Quantum energy of scalar vibrations on a two-dimensional net with coordination 3, 4 and 5 at T = 1/4

The infinite net has sites A, B, C and D in each cell (r₁,r₂). The bonds are A–B, A–B(−1,0), A–C, A–C(0,−1), A–D(−1,−1), B–C, B–D, C–D and their translates, where a bare letter means cell 0. Each site has one displacement u, with mass 2 on A and 1 on B, C, D. Bonds have energy ½κ(u − u′)², with κ = 1 on every bond. With ħ and Boltzmann's constant 1, bound W, the excess of the quantum over the classical mean energy per mode.

Bounds are rounded outwards (lower ones down, upper ones up), and the gaps between them come from the printed numbers.

W is the mean of g = T(y coth y − 1), y = 2√x, over the eigenvalues x = ω² of D, the matrix of force constants with each row divided by the mass of its site. As a sum of 2Tx/(x + ν²) over Matsubara frequencies ν, g(x) has derivatives of alternating sign. The absolute entries of D map the site weights (2, 3, 3, 2) to (12, 21, 21, 14), at most 7 times as much, so x ≤ 7.

Site A has five springs to mass 1, so Dᵢᵢ = 5/2 and (D²)ᵢᵢ = (5/2)² + 5×1/2 = 35/4.
Each of the two sites B and C has two springs to mass 2 and two springs to mass 1, so Dᵢᵢ = 4 and (D²)ᵢᵢ = 4² + 2×1/2 + 2×1 = 19.
Site D has one spring to mass 2 and two springs to mass 1, so Dᵢᵢ = 3 and (D²)ᵢᵢ = 3² + 1/2 + 2×1 = 23/2.

For k = 0, 1, …, the moments mₖ = ⟨xᵏ⟩ begin 1, 27/8, 233/16, 2199/32, 21601/64, 216647/128, 2199905/256, 22524935/512. The means of (7 − x)xᵏ begin 29/8, 145/16, 1063/32, 9185/64, 85767/128, 833153/256.

A Gauss, Radau or Lobatto rule replaces the spectrum by a few weighted nodes with the same moments up to order K, fixing none, one or both ends of x's range as nodes. The others are the roots of a polynomial that is orthogonal under the weight which vanishes at those ends. The rule integrates a Hermite interpolant of g, whose remainder has one sign, so rules with a node at 0 give lower bounds and the others upper bounds.
K = 1: Lobatto gives (29/56) g(0) + (27/56) g(7), so W ≥ 0.517.
   Gauss gives g(27/8), so W ≤ 0.670.
K = 2: Radau gives (203/932) g(0) + (729/932) g(233/54), so W ≥ 0.617.
   Radau gives (29/36) g(5/2) + (7/36) g(7) ≈ 0.438 + 0.209, so W ≤ 0.647.
K = 3: Lobatto gives 0.1647 g(0) + 0.74145 g(1063/290) + 0.093884 g(7) ≈ 0 + 0.5251 + 0.1007, so W ≥ 0.6258.
   Gauss, from the roots of 406x² − 2505x + 2542, gives 0.419636 g(1.28054) + 0.5804 g(4.889) ≈ 0.13772 + 0.49675, so W ≤ 0.6345.
K = 4: Radau, from the roots of 2542x² − 17715x + 24679, gives 0.07734 g(0) + 0.410028 g(1.92466) + 0.51263 g(5.0443) ≈ 0 + 0.18413 + 0.44766, so W ≥ 0.6317.
   Radau, from the roots of 9802x² − 56115x + 50464, gives 0.37210 g(1.1174) + 0.60023 g(4.6075) + 0.02767 g(7) ≈ 0.1095 + 0.4944 + 0.0297, so W ≤ 0.6336.
K = 5: Lobatto, from the roots of 50464x² − 334070x + 425381, gives 0.06409 g(0) + 0.38728 g(1.7205) + 0.538778 g(4.89951) + 0.009851 g(7) ≈ 0 + 0.15986 + 0.46176 + 0.01057, so W ≥ 0.63219.
   Gauss, from the roots of 15270x³ − 131069x² + 300360x − 154358, gives 0.2289426 g(0.72256) + 0.3114225 g(2.72283) + 0.4596349 g(5.13805) ≈ 0.046787 + 0.179783 + 0.406145, so W ≤ 0.63272.
K = 6: Radau, from the roots of 308716x³ − 3044976x² + 8826079x − 6956831, gives 0.04265 g(0) + 0.296300 g(1.28036) + 0.242702 g(3.38782) + 0.418349 g(5.19518) ≈ 0 + 0.097229 + 0.162967 + 0.372288, so W ≥ 0.63248.
   Radau, from the roots of 3053564x³ − 24686416x² + 51340801x − 23022972, gives 0.1923 g(0.6181) + 0.31507 g(2.4148) + 0.489246 g(5.05157) + 0.003408 g(7) ≈ 0.03432 + 0.16702 + 0.42763 + 0.00366, so W ≤ 0.63263.

Gaps are relative to the last row's midpoint, W ≈ 0.633, and K = 9 is skipped.
K | W ≥ | W ≤ | gap/W
6 | 0.63248 | 0.63263 | 0.024%
7 | 0.632522 | 0.632568 | 0.0073%
8 | 0.632546 | 0.632560 | 0.0022%
10 | 0.63255106 | 0.63255188 | 0.00013%
11 | 0.63255124 | 0.63255149 | 3.9×10⁻⁵%
These rules and 20 exact moments took 0.09 s. The Wigner–Kirkwood series begins 9/8 − 233/180 + 733/315 − 21601/4725 ≈ −2.414, with growing terms. Over a range of T, K = 8 gives:
T | W ≥ | W ≤
1 | 0.263049 | 0.263050
1/2 | 0.449659 | 0.449660
1/4 | 0.632546 | 0.632560
1/8 | 0.74894 | 0.74944
1/16 | 0.8097 | 0.8115

The derivatives of √x and ln x alternate too, so the K = 11 rules put the zero-point energy per mode at 0.8719 ≤ ⟨ω⟩/2 ≤ 0.8735. For the classical free energy T⟨ln(ω/T)⟩ they give only the upper bound 0.4672, since the lower rule has a node at ω = 0.